Four-photon Rabi model with a Kerr term: seventh level of a sector

A doublet (σz = ±1, σ₊ = σ₋† = |↑⟩⟨↓|) couples to an untruncated oscillator a. In units of a's quantum,
H = a†a + 0.5σz + 0.25a†²a² + 0.05(a⁴ + a†⁴)(σ₊ + σ₋).
Enclose the seventh-lowest eigenvalue E among the states that H connects to |0,↓⟩ (no quanta).

Bounds are rounded outwards (lower ones down, upper ones up). Gaps come from the printed numbers.

a⁴σ₊ annihilates |0,↓⟩, and a†⁴σ₊ and a†⁴σ₋ alternately generate |0,↓⟩, |4,↑⟩, |8,↓⟩, |12,↑⟩, |16,↓⟩, …. In this chain d(n) = ⟨n|H|n⟩ and β(n) = ⟨n−1|H|n⟩², counting sites from 0.
|8j,↓⟩: d(2j) = 8j − 0.5 + 0.25(8j)(8j−1) = 16j² + 6j − 0.5, β(2j) = 0.0025(8j)(8j−1)(8j−2)(8j−3).
|8j+4,↑⟩: d(2j+1) = (8j+4) + 0.5 + 0.25(8j+4)(8j+3) = 16j² + 22j + 7.5, β(2j+1) = 0.0025(8j+4)(8j+3)(8j+2)(8j+1).
Thus d = −0.5, 7.5, 21.5, 45.5, 75.5, 115.5, 161.5, 217.5, … and β = 0, 0.06, 4.2, 29.7, 109.2, 290.7, 637.56, 1228.5, ….

For any weight q > 0, a link can lower the energy by at most qψ(n)² + (β/q)ψ(n−1)², by a completed square. So H ≥ diag R, with R(n) = d(n) − q(n) − β(n+1)/q(n+1) and q(0) = 0. For the tail, q(2j) = 0.1(8j)(8j−1) and q(2j+1) = 0.125(8j+4)(8j+3) give
R(2j) = 16j² + 6j − 0.5 − 0.1(8j)(8j−1) − 0.02(8j+2)(8j+1) = 8.32j² + 6.32j − 0.54,
R(2j+1) = 16j² + 22j + 7.5 − 0.125(8j+4)(8j+3) − 0.025(8j+6)(8j+5) = 6.4j² + 12.8j + 5.25.
Beyond site 12, R(n) ≥ R(13) = 312.45 ≥ x = 152.851, so there the pivots of H − x, eliminated inwards by p(n) = d(n) − x − β(n+1)/p(n+1), are at least q(n). From q(13) = 331.5, rounding down:
p(12): 458.649 − 16243.5/331.5 → 409.649
p(11): 364.649 − 11674.8/409.649 → 336.149
p(10): 276.649 − 8145.06/336.149 → 252.418
p(9): 198.649 − 5483.4/252.418 → 176.925
p(8): 126.649 − 3534.3/176.925 → 106.672
p(7): 64.649 − 2157.6/106.672 → 44.422
p(6): 8.649 − 1228.5/44.422 → −19.007
p(5): −37.351 + 637.56/19.007 → −3.808
p(4): −77.351 + 290.7/3.808 → −1.012
p(3): −107.351 + 109.2/1.012 → 0.554
p(2): −131.351 − 29.7/0.554 → −184.962
p(1): −145.351 + 4.2/184.962 → −145.329
p(0): −153.351 + 0.06/145.329 → −153.351
With six negative pivots, Sylvester's law of inertia allows at most six levels below x, so E ≥ 152.851.

Cutting the chain after site 12 can only raise each level (Ritz). At x = 152.853, rounding up:
p(12): 458.647 → 458.647
p(11): 364.647 − 11674.8/458.647 → 339.193
p(10): 276.647 − 8145.06/339.193 → 252.634
p(9): 198.647 − 5483.4/252.634 → 176.943
p(8): 126.647 − 3534.3/176.943 → 106.673
p(7): 64.647 − 2157.6/106.673 → 44.421
p(6): 8.647 − 1228.5/44.421 → −19.008
p(5): −37.353 + 637.56/19.008 → −3.811
p(4): −77.353 + 290.7/3.811 → −1.073
p(3): −107.353 + 109.2/1.073 → −5.582
p(2): −131.353 + 29.7/5.582 → −126.032
p(1): −145.353 + 4.2/126.032 → −145.319
p(0): −153.353 + 0.06/145.319 → −153.352
Seven are negative, so E < 152.853.

Likewise, with more digits and enough sites to converge, for levels 1 to 8:
level | uncoupled | lower | upper
1 | −0.5 | −0.5077 | −0.5076
2 | 7.5 | 7.1965 | 7.1966
3 | 21.5 | 20.5237 | 20.5238
4 | 45.5 | 43.0075 | 43.0076
5 | 75.5 | 71.6762 | 71.6763
6 | 115.5 | 108.7235 | 108.7236
7 | 161.5 | 152.8517 | 152.8518
8 | 217.5 | 204.4532 | 204.4533
Levels 1 and 2 stay at least 7.70 apart.

Levels 6 to 8 have the mean spacing D ≈ 47.9. Each row is a separate certificate, whose pivots keep more digits than the worked ones.
last site kept | lower (pivots) | upper (chain cut there) | gap/D | time
6 | 101.2 (tail) | 173.2 | 1.5 | 5 ms
7 | 152.41 | 157.57 | 0.11 | 5 ms
9 | 152.76 | 152.96 | 0.0042 | 6 ms
11 | 152.8508 | 152.8527 | 4.0e-5 | 6 ms
13 | 152.8517427 | 152.8517522 | 2.0e-7 | 5 ms
15 | 152.851747926 | 152.851747963 | 7.7e-10 | 7 ms
(tail): set by the least R further out.

The uncertified eigenvector's largest weights are 43% on |24,↓⟩, 26% on |28,↑⟩ and 24% on |20,↑⟩, with ⟨a†a⟩ ≈ 24.5 and ⟨σz⟩ ≈ 0.024.